Testing a local energy checked on a grid for a quadratic-plus-quartic potential in three dimensions

A particle in three dimensions has H = −∇² + V with V = r⁴/4 − 4r² (ħ²/2m = 1). E₀ is its lowest energy. The ground state has no node, so work among radial states. Here ∇²ψ = ψ″ + 2ψ′/r, with weight r². Let C be the least value of Hξ/ξ at r = 1/2, 1 and 2, where ξ > 0 has −ξ′/ξ = 2r² − 3r. Prove or refute the claim E₀ ≥ C.

Bounds are rounded outwards (lower ones down, upper ones up). Gaps and percentages come from the rounded numbers as printed.

The local energy is r⁴/4 − 4r² + (8r − 9) − (4r⁴ − 12r³ + 9r²) = −15r⁴/4 + 12r³ − 13r² + 8r − 9, with the values
  r = 1/2: −15/64 + 3/2 − 13/4 + 4 − 9 = −447/64
  r = 1: −15/4 + 12 − 13 + 8 − 9 = −23/4
  r = 2: −60 + 96 − 52 + 16 − 9 = −9
so C = −9. But at r = 4 it is −960 + 768 − 208 + 32 − 9 = −377, which is lower, so Barta's inequality with ξ does not give C.

Take ψ = φ = r¹⁰ e^(−3r²/4), so that ψ′/φ = 10/r − 3r/2. Averaging over the normalized φ², ⟨rⁿ⁺²⟩/⟨rⁿ⟩ = (n + 23)/3, so ⟨1/r²⟩ = 1/7, ⟨r²⟩ = 23/3 and ⟨r⁴⟩ = 575/9. Then
  kinetic = ⟨9r²/4 − 30 + 100/r²⟩ = 69/4 − 30 + 100/7 = 43/28
  potential = ⟨r⁴/4 − 4r²⟩ = 575/36 − 92/3 = −529/36
and E₀ ≤ 43/28 − 529/36 = −829/63 < −13.158. That is less than C, so the claim is false.

A valid lower bound. For real W(r), integrating ‖ψ′ + Wψ‖² by parts gives H = A†A + U, with A = d/dr + W and U = V + div W − W², where div W = W′ + 2W/r (it is enough to treat ψ that vanish near r = 0). As A†A ≥ 0, E₀ ≥ inf U, and a number lies under U if the difference can be written with no negative term. With W = br² + ar, U = (1/4 − b²)r⁴ − 2abr³ − (a² + 4)r² + 4br + 3a, and inf U is largest near a = −1.22 and b = 0.500. For W = r²/2 − 5r/4,
  div W = 2r − 15/4 and W² = r⁴/4 − 5r³/4 + 25r²/16
  U = 5r³/4 − 89r²/16 + 2r − 15/4
  U + 43/3 = 5r³/4 − 89r²/16 + 2r + 127/12 = (r − 14/5)²(5r/4 + 17/64) + (75/64)(r − 202/75)² ≥ 0
so E₀ ≥ −43/3 > −14.334.

So −14.334 ≤ E₀ ≤ −13.158, a gap of 43% of the zero-point energy (2.76). Numerically (uncertified) E₀ ≈ −13.2376. On the same scale the lower bound misses it by 40%, and the upper by 2.9%. C = −9 lies above the numerical E₀ by 154% of that scale.